Ising triangular tube, with J₁, J₂, J₃, J₄ and h

Each cell of an infinite triangular tube has spins a, b and c, each ±1. A prime marks a spin of the previous cell. The energy is the sum over cells of w = J₁(ab + bc + ac) + J₂(aa′ + bb′ + cc′) + J₃abc + J₄(aba′b′ + bcb′c′ + aca′c′) − h(a + b + c). Bound the least energy per cell, E₀, over all sequences, for (J₁, J₂, J₃, J₄, h) = (−1, 2, −1, −1, 3), (2, 1, 2, −2, 6) and (1, 3, −2, 1, 8).

A sequence is a walk v → v′ on 8 states, the last cell, and w(x) is the cost of appending x. For any function u, u(v′) − u(v) telescopes, so E₀ ≥ min [w + u(v′) − u(v)] over all steps. Any cycle's mean cost is an upper bound, and the best u reaches the minimum mean cycle.

For (−1, 2, −1, −1, 3), no step is cheaper than appending +++ to −−−, so E₀ ≥ −3 − 6 − 1 − 3 − 9 = −22. Let fₖ(v) = min [w + fₖ₋₁(v′)], with f₀ = 0, be the least cost of k steps from v.

v | w(+++) | w(++−) | w(+−+) | w(+−−) | w(−++) | w(−+−) | w(−−+) | w(−−−) | f₁ | f₂ | f₃ | f₄
+++ | −10 | 2 | 2 | 2 | 2 | 2 | 2 | −2 | −10 | −24 | −34 | −48
++− | −10 | 2 | −2 | 6 | −2 | 6 | −6 | 6 | −10 | −20 | −34 | −44
+−+ | −10 | −2 | 2 | 6 | −2 | −6 | 6 | 6 | −10 | −20 | −34 | −44
+−− | −14 | 2 | 2 | 6 | −10 | 2 | 2 | 10 | −14 | −24 | −38 | −48
−++ | −10 | −2 | −2 | −6 | 2 | 6 | 6 | 6 | −10 | −20 | −34 | −44
−+− | −14 | 2 | −10 | 2 | 2 | 6 | 2 | 10 | −14 | −24 | −38 | −48
−−+ | −14 | −10 | 2 | 2 | 2 | 2 | 6 | 10 | −14 | −24 | −38 | −48
−−− | −22 | −2 | −2 | 6 | −2 | 6 | 6 | 10 | −22 | −32 | −46 | −56

Cutting the walk into free pieces of k steps gives E₀ ≥ min fₖ/k = −22, −16, −46/3, −14. Karp's algorithm finds the cycle (+++ −−−), which gives E₀ ≤ −12, leaving gaps of 45%, 18%, 15%, 9.1%. Gaps are relative to the full range of the energy per cell, from the minimum to the maximum mean cycle, 22. Take u = min [fₖ + 12k] over k = 0 to 4. Then no excess Δ = w + u(v′) − u(v) + 12 is negative:

v | u | Δ(+++) | Δ(++−) | Δ(+−+) | Δ(+−−) | Δ(−++) | Δ(−+−) | Δ(−−+) | Δ(−−−)
+++ | 0 | 2 | 14 | 14 | 12 | 14 | 12 | 12 | 0
++− | 0 | 2 | 14 | 10 | 16 | 10 | 16 | 4 | 8
+−+ | 0 | 2 | 10 | 14 | 16 | 10 | 4 | 16 | 8
+−− | −2 | 0 | 16 | 16 | 18 | 4 | 14 | 14 | 14
−++ | 0 | 2 | 10 | 10 | 4 | 14 | 16 | 16 | 8
−+− | −2 | 0 | 16 | 4 | 14 | 16 | 18 | 14 | 14
−−+ | −2 | 0 | 4 | 16 | 14 | 16 | 14 | 18 | 14
−−− | −10 | 0 | 20 | 20 | 26 | 20 | 26 | 26 | 22

Δ vanishes along −−− → +++ → −−−, which repeats (+++ −−−), so E₀ = 3J₁ − 3J₂ + 3J₄ = −12. No other cycle ties. A cheapest fault, …(+++ −−−) +++ +++ −−− (+++ −−−)…, pays 2 on +++ → +++. Now vary h ≥ 0 alone. As E₀ is concave, certificates at the crossings and limits (not shown) prove the whole table.

a ground state | E₀ | range
(+++ −−−) | −12 | 0 ≤ h ≤ 11/3
(+++) | −1 − 3h | h ≥ 11/3

For (2, 1, 2, −2, 6), no step is cheaper than appending −++ to +−−, so E₀ ≥ −2 − 3 − 2 − 6 − 6 = −19.

v | w(+++) | w(++−) | w(+−+) | w(+−−) | w(−++) | w(−+−) | w(−−+) | w(−−−) | f₁ | f₂ | f₃ | f₄
+++ | −13 | −7 | −7 | 7 | −7 | 7 | 7 | 13 | −13 | −26 | −39 | −52
++− | −7 | −13 | −9 | 9 | −9 | 9 | −3 | 23 | −13 | −26 | −39 | −52
+−+ | −7 | −9 | −13 | 9 | −9 | −3 | 9 | 23 | −13 | −26 | −39 | −52
+−− | −9 | −7 | −7 | 3 | −19 | 7 | 7 | 25 | −19 | −32 | −45 | −58
−++ | −7 | −9 | −9 | −3 | −13 | 9 | 9 | 23 | −13 | −26 | −39 | −52
−+− | −9 | −7 | −19 | 7 | −7 | 3 | 7 | 25 | −19 | −32 | −45 | −58
−−+ | −9 | −19 | −7 | 7 | −7 | 7 | 3 | 25 | −19 | −32 | −45 | −58
−−− | −19 | −9 | −9 | 9 | −9 | 9 | 9 | 19 | −19 | −32 | −45 | −58

So E₀ ≥ min fₖ/k = −19, −16, −15, −29/2. Karp's algorithm finds the cycle (+++), which gives E₀ ≤ −13, leaving gaps of 19%, 9.4%, 6.3%, 4.7%. Gaps are relative to the full range, 32. Take u = min [fₖ + 13k] over k = 0 to 4. Then no excess Δ = w + u(v′) − u(v) + 13 is negative:

v | u | Δ(+++) | Δ(++−) | Δ(+−+) | Δ(+−−) | Δ(−++) | Δ(−+−) | Δ(−−+) | Δ(−−−)
+++ | 0 | 0 | 6 | 6 | 14 | 6 | 14 | 14 | 20
++− | 0 | 6 | 0 | 4 | 16 | 4 | 16 | 4 | 30
+−+ | 0 | 6 | 4 | 0 | 16 | 4 | 4 | 16 | 30
+−− | −6 | 10 | 12 | 12 | 16 | 0 | 20 | 20 | 38
−++ | 0 | 6 | 4 | 4 | 4 | 0 | 16 | 16 | 30
−+− | −6 | 10 | 12 | 0 | 20 | 12 | 16 | 20 | 38
−−+ | −6 | 10 | 0 | 12 | 20 | 12 | 20 | 16 | 38
−−− | −6 | 0 | 10 | 10 | 22 | 10 | 22 | 22 | 32

Δ vanishes along +++ → +++, which repeats (+++), so E₀ = 3J₁ + 3J₂ + J₃ + 3J₄ − 3h = −13. The only other such cycles, (++−), (+−+) and (−++), share no state with it or each other, so there is no residual entropy. Now vary h ≥ 0 alone.

a ground state | E₀ | range
(++− −−+) | −11 | 0 ≤ h ≤ 4
(++−) | −7 − h | 4 ≤ h ≤ 6
(+++) | 5 − 3h | h ≥ 6

For (1, 3, −2, 1, 8), no step is cheaper than appending +++ to −−−, so E₀ ≥ 3 − 9 − 2 + 3 − 24 = −29.

v | w(+++) | w(++−) | w(+−+) | w(+−−) | w(−++) | w(−+−) | w(−−+) | w(−−−) | f₁ | f₂ | f₃ | f₄
+++ | −11 | −5 | −5 | 1 | −5 | 1 | 1 | 23 | −11 | −26 | −37 | −52
++− | −21 | 5 | −11 | 7 | −11 | 7 | −1 | 25 | −21 | −32 | −47 | −58
+−+ | −21 | −11 | 5 | 7 | −11 | −1 | 7 | 25 | −21 | −32 | −47 | −58
+−− | −27 | −5 | −5 | 17 | −13 | 1 | 1 | 31 | −27 | −38 | −53 | −64
−++ | −21 | −11 | −11 | −1 | 5 | 7 | 7 | 25 | −21 | −32 | −47 | −58
−+− | −27 | −5 | −13 | 1 | −5 | 17 | 1 | 31 | −27 | −38 | −53 | −64
−−+ | −27 | −13 | −5 | 1 | −5 | 1 | 17 | 31 | −27 | −38 | −53 | −64
−−− | −29 | −11 | −11 | 7 | −11 | 7 | 7 | 41 | −29 | −40 | −55 | −66

So E₀ ≥ min fₖ/k = −29, −20, −55/3, −33/2. Karp's algorithm finds the cycle (+++ ++−), which gives E₀ ≤ −13, leaving gaps of 30%, 13%, 9.9%, 6.5%. Gaps are relative to the full range, 54. Take u = min [fₖ + 13k] over k = 0 to 4. Then no excess Δ = w + u(v′) − u(v) + 13 is negative:

v | u | Δ(+++) | Δ(++−) | Δ(+−+) | Δ(+−−) | Δ(−++) | Δ(−+−) | Δ(−−+) | Δ(−−−)
+++ | 0 | 2 | 0 | 0 | 0 | 0 | 0 | 0 | 20
++− | −8 | 0 | 18 | 2 | 14 | 2 | 14 | 6 | 30
+−+ | −8 | 0 | 2 | 18 | 14 | 2 | 6 | 14 | 30
+−− | −14 | 0 | 14 | 14 | 30 | 6 | 14 | 14 | 42
−++ | −8 | 0 | 2 | 2 | 6 | 18 | 14 | 14 | 30
−+− | −14 | 0 | 14 | 6 | 14 | 14 | 30 | 14 | 42
−−+ | −14 | 0 | 6 | 14 | 14 | 14 | 14 | 30 | 42
−−− | −16 | 0 | 10 | 10 | 22 | 10 | 22 | 22 | 54

Δ vanishes along ++− → +++ → ++−, which repeats (+++ ++−), so E₀ = J₁ + J₂ − J₄ − 2h = −13. Other cycles, such as (+++ +−+), (+++ +−−), (+++ −++) and (+++ −+−), have no excess either. In all, 12 steps on 7 states lie on such cycles. The largest eigenvalue of their adjacency matrix is the root 2.4495 of x² − 6, whose logarithm, 0.896, is the residual entropy per cell. Now vary h ≥ 0 alone.

a ground state | E₀ | range
(++− −−+) | −7 | 0 ≤ h ≤ 2
(+++ +−−) | −5 − h | 2 ≤ h ≤ 8
(+++ ++−) | 3 − 2h | 8 ≤ h ≤ 10
(+++) | 13 − 3h | h ≥ 10